Overlapping pair projectors on a graph of six sites and eight bonds

Each site has d states, and Pᵢⱼ projects two sites on the pair state (i,j) = Σₖ|kk⟩/√d. Enclose the lowest eigenvalue E₀ of
  (a) H = −4P₁₂ − 4P₂₃ − 4P₂₄ − 3P₂₅ − P₃₅ − P₃₆ − P₄₅ − P₄₆, with d = 5
  (b) H = −2P₁₂ − 2P₂₃ − 2P₂₄ − P₂₅ − 2P₃₅ − 2P₃₆ − 2P₄₅ − 2P₄₆, with d = 4
  (c) H = −4P₁₂ − 4P₂₃ − 4P₂₄ − 2P₂₅ − 2P₃₅ − P₃₆ − 2P₄₅ − P₄₆, with d = 3
  (d) H = −4P₁₂ − 2P₂₃ − 2P₂₄ − 4P₂₅ − P₃₅ − 4P₃₆ − P₄₅ − 4P₄₆, with d = 3

Bounds, including intermediate ones, are rounded outwards (lower ones down, upper ones up). Percentages come from the rounded numbers as printed.

(a) Giving each term its own lowest eigenvalue, E₀ ≥ −19. Two projectors that share a site obey PP′P = P/d², so their ranges overlap by 1/d. Divide each bond's coupling into weights w for its two ends. Around one site, Σ wP is then at most the top eigenvalue of the Gram matrix with diagonal w and other entries √(ww′)/d. That matrix is diagonal plus rank one, so a number λ, no less than any w, is at least that eigenvalue if Σ w/(dλ − (d − 1)w) ≤ 1. Split −H into the left sides of
  4P₁₂ + 3P₂₃ + 3P₂₄ + 3P₂₅ ≤ 5.31, as 4/10.55 + 3/14.55 + 3/14.55 + 3/14.55 ≤ 0.9978
  P₂₃ + P₃₅ + P₃₆ ≤ 1.4, as 1/3 + 1/3 + 1/3 = 1
  P₂₄ + P₄₅ + P₄₆ ≤ 1.4, as 1/3 + 1/3 + 1/3 = 1
So E₀ ≥ −8.11.

For an upper bound, take 2a + b + c with a = (1,2)(3,5)(4,6), b = (1,5)(2,3)(4,6), c = (1,6)(2,4)(3,5). Two such products, drawn together, form loops, and overlap by d^(loops − pairs). Pᵢⱼ multiplies that by 1 if i and j are an odd number of steps apart on a loop, by 1/d if an even number, and by 1/d² if on different loops. So
  ⟨a|H|a⟩ = −(6 + 13/25) = −163/25
  ⟨a|b⟩ = 1/5, ⟨a|H|b⟩ = −(1/5)(10 + 3/5 + 6/25) = −271/125
  ⟨a|c⟩ = 1/5, ⟨a|H|c⟩ = −(1/5)(10 + 9/25) = −259/125
  ⟨b|H|b⟩ = −(5 + 14/25) = −139/25
  ⟨b|c⟩ = 1/25, ⟨b|H|c⟩ = −(1/25)(16 + 3/5) = −83/125
  ⟨c|H|c⟩ = −(5 + 14/25) = −139/25
and ⟨H⟩ = [4·(−163/25) + 4·(−271/125) + 4·(−259/125) − 139/25 + 2·(−83/125) − 139/25]/[4 + 4·(1/5) + 4·(1/5) + 1 + 2·(1/25) + 1] = −7.225.

Hence −8.11 ≤ E₀ ≤ −7.225, a gap of 14% of the trial energy's depth below the spectrum's mean (at −19/25).

(b) Term by term, E₀ ≥ −15. Split −H into the left sides of
  2P₁₂ + P₂₃ + P₂₄ + P₂₅ ≤ 2.42, as 2/3.68 + 1/6.68 + 1/6.68 + 1/6.68 ≤ 0.9926
  P₂₃ + 2P₃₅ + 2P₃₆ ≤ 2.66, as 1/7.64 + 2/4.64 + 2/4.64 ≤ 0.9930
  P₂₄ + 2P₄₅ + 2P₄₆ ≤ 2.66, as 1/7.64 + 2/4.64 + 2/4.64 ≤ 0.9930
So E₀ ≥ −7.74.

For an upper bound, take a + b with a = (1,2)(3,5)(4,6), b = (1,2)(3,6)(4,5). So
  ⟨a|H|a⟩ = −(6 + 9/16) = −105/16
  ⟨a|b⟩ = 1/4, ⟨a|H|b⟩ = −(1/4)(10 + 5/16) = −165/64
  ⟨b|H|b⟩ = −(6 + 9/16) = −105/16
and ⟨H⟩ = [−105/16 + 2·(−165/64) − 105/16]/[1 + 2·(1/4) + 1] = −117/16 = −7.3125.

Hence −7.74 ≤ E₀ ≤ −7.3125, a gap of 6.7% of the trial energy's depth below the spectrum's mean (at −15/16). Numerically (uncertified) E₀ ≈ −7.6049, so the upper bound has 68% of the slack.

(c) Term by term, E₀ ≥ −20. Split −H into the left sides of
  4P₁₂ + 3P₂₃ + 3P₂₄ + (3/2)P₂₅ ≤ 6, as 4/10 + 3/12 + 3/12 + 1.5/15 = 1
  P₂₃ + P₃₅ + P₃₆ ≤ 5/3, as 1/3 + 1/3 + 1/3 = 1
  P₂₄ + P₄₅ + P₄₆ ≤ 5/3, as 1/3 + 1/3 + 1/3 = 1
  (1/2)P₂₅ + P₃₅ + P₄₅ ≤ 1.46, as 0.5/3.38 + 1/2.38 + 1/2.38 ≤ 0.9883
So E₀ ≥ −1619/150 ≥ −10.7934.

For an upper bound, take a + b + c with a = (1,2)(3,5)(4,6), b = (1,6)(2,3)(4,5), c = (1,6)(2,4)(3,5). So
  ⟨a|H|a⟩ = −(7 + 13/9) = −76/9
  ⟨a|b⟩ = 1/9, ⟨a|H|b⟩ = −(1/9)(18 + 2/3) = −56/27
  ⟨a|c⟩ = 1/3, ⟨a|H|c⟩ = −(1/3)(11 + 9/9) = −4
  ⟨b|H|b⟩ = −(6 + 14/9) = −68/9
  ⟨b|c⟩ = 1/3, ⟨b|H|c⟩ = −(1/3)(12 + 2/3 + 6/9) = −40/9
  ⟨c|H|c⟩ = −(6 + 14/9) = −68/9
and ⟨H⟩ = [−76/9 + 2·(−56/27) + 2·(−4) − 68/9 + 2·(−40/9) − 68/9]/[1 + 2·(1/9) + 2·(1/3) + 1 + 2·(1/3) + 1] = −1204/123 ≤ −9.7886.

Hence −10.7934 ≤ E₀ ≤ −9.7886, a gap of 13% of the trial energy's depth below the spectrum's mean (at −20/9). Numerically E₀ ≈ −10.5657, so the upper bound has 77% of the slack.

(d) Term by term, E₀ ≥ −22. Split −H into the left sides of
  4P₁₂ + 2P₂₃ + 2P₂₄ + 3P₂₅ ≤ 5.76, as 4/9.28 + 2/13.28 + 2/13.28 + 3/11.28 ≤ 0.9982
  P₂₅ + P₃₅ + P₄₅ ≤ 5/3, as 1/3 + 1/3 + 1/3 = 1
  4P₃₆ + 4P₄₆ ≤ 16/3, as 4/8 + 4/8 = 1
So E₀ ≥ −12.76.

For an upper bound, take 2a + 2b + c with a = (1,2)(3,5)(4,6), b = (1,2)(3,6)(4,5), c = (1,3)(2,5)(4,6). So
  ⟨a|H|a⟩ = −(9 + 13/9) = −94/9
  ⟨a|b⟩ = 1/3, ⟨a|H|b⟩ = −(1/3)(14 + 8/9) = −134/27
  ⟨a|c⟩ = 1/3, ⟨a|H|c⟩ = −(1/3)(13 + 2/3 + 7/9) = −130/27
  ⟨b|H|b⟩ = −(9 + 13/9) = −94/9
  ⟨b|c⟩ = 1/9, ⟨b|H|c⟩ = −(1/9)(18 + 4/3) = −58/27
  ⟨c|H|c⟩ = −(8 + 14/9) = −86/9
and ⟨H⟩ = [4·(−94/9) + 8·(−134/27) + 4·(−130/27) + 4·(−94/9) + 4·(−58/27) − 86/9]/[4 + 8·(1/3) + 4·(1/3) + 4 + 4·(1/9) + 1] = −1446/121 ≤ −11.9504.

Hence −12.76 ≤ E₀ ≤ −11.9504, a gap of 8.5% of the trial energy's depth below the spectrum's mean (at −22/9). Numerically E₀ ≈ −12.4902, so the upper bound has 67% of the slack.